Quenched free energy of a disordered interface between two walls

An interface has heights 0 to 3, and at each step stays level, with weight x, or moves by one. It then gains the weight u at height 0 or v at height 3. Steps are independently of type A with v = 6 or B with v = 2, equally likely, and x = 2 and u = 2 throughout. Bound γ = lim ⟨ln Z⟩/N = −βf per step.

Bounds are rounded outwards (lower ones down, upper ones up), as are the least and greatest ratios below. Gaps come from the printed numbers.

The state is the height. From the old state (row) to the new (column), the transfer matrices are A = [4 1 0 0; 2 2 1 0; 0 1 2 6; 0 0 1 12] and B = [4 1 0 0; 2 2 1 0; 0 1 2 2; 0 0 1 4].

By Jensen, averaging Z itself bounds γ from above: (1/2)A + (1/2)B = [4 1 0 0; 2 2 1 0; 0 1 2 4; 0 0 1 8] has the characteristic polynomial λ⁴ − 16λ³ + 77λ² − 120λ + 40 and top eigenvalue 8.6194, so γ ≤ 2.1541. Multiplying each type's matrix by some c > 0 only adds ⟨ln c⟩ to γ, but can improve this annealed bound (Morita). Annealing shifts the types' frequencies to 0.728 and 0.272, and c = (2, 5) counters that. It gives [28 7 0 0; 14 14 7 0; 0 7 14 22; 0 0 7 44]/2, with eigenvalue 24.3315, and subtracting (1/2) ln 2 + (1/2) ln 5 leaves γ ≤ 2.0405. Such weights on runs of 2, 3 and 4 steps give 2.0402, 2.0402 and 2.0402. From below, ln Z is convex in the entries' logarithms, so each entry may be replaced by its geometric mean: [4 1 0 0; 2 2 1 0; 0 1 2 3.4641; 0 0 1 6.9282] has eigenvalue 7.5729, and γ ≥ 2.0245.

End the product of matrices with the column e = (1, 1, 1, 1), which doesn't change γ. A step M after the k steps W multiplies Z by a weighted mean of the ratios of WMe's components to We's, whatever came earlier. So the mean logarithms of the least and greatest ratio bound γ.
k = 0: Ae = (5, 5, 9, 13): 5 to 13; Be = (5, 5, 5, 5): 5. So ln 5 ≤ γ ≤ (1/2) ln 13 + (1/2) ln 5, or 1.609 ≤ γ ≤ 2.088.
k = 1: AAe = (25, 29, 101, 165): 5 to 165/13; ABe = (25, 25, 45, 65): 5; BAe = (25, 29, 49, 61): 5 to 61/5; BBe = (25, 25, 25, 25): 5. So ln 5 ≤ γ ≤ (1/4) ln(165/13) + (1/2) ln 5 + (1/4) ln(61/5), or 1.609 ≤ γ ≤ 2.066.
k = 2: AAAe = (129, 209, 1221, 2081): 129/25 to 12.613; AABe = (125, 145, 505, 825): 5; ABAe = (129, 157, 493, 781): 129/25 to 781/65; ABBe = (125, 125, 225, 325): 5; BAAe = (129, 209, 561, 761): 129/25 to 761/61; BABe = (125, 145, 245, 305): 5; BBAe = (129, 157, 249, 293): 129/25 to 293/25; BBBe = (125, 125, 125, 125): 5. The unrounded ratios give 1.625 ≤ γ ≤ 2.056.
k = 3: AAAAe = (725, 1897, 15137, 26193): 725/129 to 12.587; AAABe = (645, 1045, 6105, 10405): 5; AABAe = (673, 1065, 5829, 9865): 673/125 to 11.958; AABBe = (625, 725, 2525, 4125): 5; ABAAe = (725, 1237, 5897, 9693): 725/129 to 12.412; ABABe = (645, 785, 2465, 3905): 5; ABBAe = (673, 821, 2413, 3765): 673/125 to 753/65; ABBBe = (625, 625, 1125, 1625): 5; BAAAe = (725, 1897, 6813, 9545): 725/129 to 12.543; BAABe = (645, 1045, 2805, 3805): 5; BABAe = (673, 1065, 2705, 3617): 673/125 to 11.860; BABBe = (625, 725, 1225, 1525): 5; BBAAe = (725, 1237, 2853, 3605): 725/129 to 12.304; BBABe = (645, 785, 1245, 1465): 5; BBBAe = (673, 821, 1241, 1421): 673/125 to 11.368; BBBBe = (625, 625, 625, 625): 5. The unrounded ratios give 1.657 ≤ γ ≤ 2.051.

Gaps are relative to the plain annealed bound's excess over the last row's midpoint, 0.116.
k | sequences | γ ≥ | γ ≤ | gap | time
3 | 16 | 1.657 | 2.051 | 340% | <0.01 s
4 | 32 | 1.703 | 2.047 | 297% | <0.01 s
5 | 64 | 1.759 | 2.045 | 247% | <0.01 s
6 | 128 | 1.816 | 2.044 | 197% | <0.01 s
7 | 256 | 1.867 | 2.043 | 152% | <0.01 s
8 | 512 | 1.910 | 2.042 | 114% | <0.01 s
10 | 2,048 | 1.971 | 2.041 | 60% | 0.01 s
12 | 8,192 | 2.005 | 2.041 | 31% | 0.04 s
14 | 32,768 | 2.022 | 2.041 | 16% | 0.2 s
16 | 131,072 | 2.0317 | 2.0403 | 7.4% | 0.7 s
18 | 524,288 | 2.0361 | 2.0403 | 3.6% | 2 s

The periodic chain AB = [18 6 1 0; 12 7 4 2; 2 4 11 28; 0 1 14 50] grows at 2.0343 per step, below γ. Long pure stretches, with eigenvalues 12.5727 and 5, give 2.0705, above γ.